A sum of squares for a Heisenberg magnet on a graph of nine sites and nine bonds

Site i has spin sᵢ and spin vector Sᵢ (ħ = 1). Enclose the lowest eigenvalue E₀ of
  H = S₁·S₂ + 2S₂·S₃ + S₂·S₄ + S₂·S₅ + S₄·S₅ + 2S₄·S₆ + S₄·S₇ + 2S₅·S₈ + S₅·S₉, with all spins 1/2

Bounds are rounded outwards (lower ones down, upper ones up). Percentages come from the rounded numbers as printed.

The aim is to write the energy as a constant plus squares A†A, whose means cannot be negative. Write [i j] for 4Sᵢ·Sⱼ. For spins ½, [i j]² = 3 − 2[i j] and [i j][j k] + [j k][i j] = 2[i k]. H is unchanged by the site permutations (1 7 9)(2 4 5)(3 6 8) and (1 7)(2 4)(3 6). Average the ground state over the group that these generate, and write ≃ between operators that then have equal means. Let K = 4H ≃ 3[1 2] + 6[2 3] + 3[2 4], and take
  A₁ = [1 2] + 3[1 3] − [1 5]
    A₁² = 33 − 2[1 2] + 6[2 3] − 2[2 5] − 18[1 3] − 6[3 5] − 2[1 5] ≃ 33 − 2[1 2] + 6[2 3] − 2[2 4] − 18[1 3] − 6[2 6] − 2[1 4]
  A₂ = 14 + [2 4] + [4 5] + 4[4 6] + 2[4 7]
    A₂² = 262 + 26[2 4] + 26[4 5] + 80[4 6] + 48[4 7] + 2[2 5] + 8[2 6] + 4[2 7] + 8[5 6] + 4[5 7] + 16[6 7] ≃ 262 + 54[2 4] + 80[2 3] + 48[1 2] + 16[2 6] + 8[1 4] + 16[1 3]
  A₃ = [2 4] + 2[2 6] + [2 7]
    A₃² = 18 − 2[2 4] + 4[4 6] + 2[4 7] − 8[2 6] + 4[6 7] − 2[2 7] ≃ 18 − 2[2 4] + 4[2 3] + 2[1 2] − 8[2 6] + 4[1 3] − 2[1 4]
Let W = A₁² + A₂² + A₃², and compare it with the energy term by term:
operator | coefficient in W | in 16K
[1 2] | −2 + 48 + 2 = 48 | 48
[2 3] | 6 + 80 + 4 = 90 | 96
[2 4] | −2 + 54 − 2 = 50 | 48
[1 3] | −18 + 16 + 4 = 2 | 0
[2 6] | −6 + 16 − 8 = 2 | 0
[1 4] | −2 + 8 − 2 = 4 | 0
1 | 33 + 262 + 18 = 313 | 0
So 16K ≃ W − 313 + 6[2 3] − 2[2 4] − 2[1 3] − 2[2 6] − 4[1 4]. As ⟨W⟩ ≥ 0 and each bracket is −3 or 1, 4E₀ ≥ (−313 − 18 − 2 − 2 − 2 − 4)/16 = −341/16 = −21.3125.

For an upper bound, take 4a − 2b + c + d, where a = (1,7)(2,3)(4,6)(5,8), b = (1,2)(3,6)(4,7)(5,8), c = (1,3)(2,4)(5,8)(6,7), d = (1,7)(2,3)(4,6)(5,9) are products of singlets (↑↓ − ↓↑)/√2, with the free spin up. Between two of them, Sᵢ·Sⱼ is −3/4 or 3/4 times the overlap if their bonds link i to j in an odd or even number of steps, and otherwise 0. So
  ⟨a|H|a⟩ = (3/4)(−2 − 2 − 2) = −9/2
  ⟨a|b⟩ = −1/4, ⟨a|H|b⟩ = (−3/16)(−1 − 2 − 1 − 2 − 1 − 2) = 27/16
  ⟨a|c⟩ = −1/4, ⟨a|H|c⟩ = (−3/16)(1 − 2 − 1 − 2 + 1 − 2) = 15/16
  ⟨a|d⟩ = 1/2, ⟨a|H|d⟩ = (3/8)(−2 − 2 − 2 − 1) = −21/8
  ⟨b|H|b⟩ = (3/4)(−1 − 1 − 2) = −3
  ⟨b|c⟩ = 1/4, ⟨b|H|c⟩ = (3/16)(−1 + 2 − 1 + 2 − 1 − 2) = −3/16
  ⟨b|d⟩ = −1/8, ⟨b|H|d⟩ = (−3/32)(−1 − 2 − 1 − 2 − 1 − 2 − 1) = 15/16
  ⟨c|H|c⟩ = (3/4)(−1 − 2) = −9/4
  ⟨c|d⟩ = −1/8, ⟨c|H|d⟩ = (−3/32)(1 − 2 − 1 − 2 + 1 − 2 − 1) = 9/16
  ⟨d|H|d⟩ = (3/4)(−2 − 2 − 1) = −15/4
and ⟨H⟩ = [16·(−9/2) − 16·(27/16) + 8·(15/16) + 8·(−21/8) + 4·(−3) − 4·(−3/16) − 4·(15/16) − 9/4 + 2·(9/16) − 15/4]/[16 − 16·(−1/4) + 8·(−1/4) + 8·(1/2) + 4 − 4·(1/4) − 4·(−1/8) + 1 + 2·(−1/8) + 1] = −1059/218 ≤ −4.8577.

Hence −5.3282 ≤ E₀ ≤ −4.8577, a gap of 9.7% of the trial energy's depth below the spectrum's mean (at 0). Numerically (uncertified) E₀ ≈ −5.0150, so the lower bound has 67% of the slack.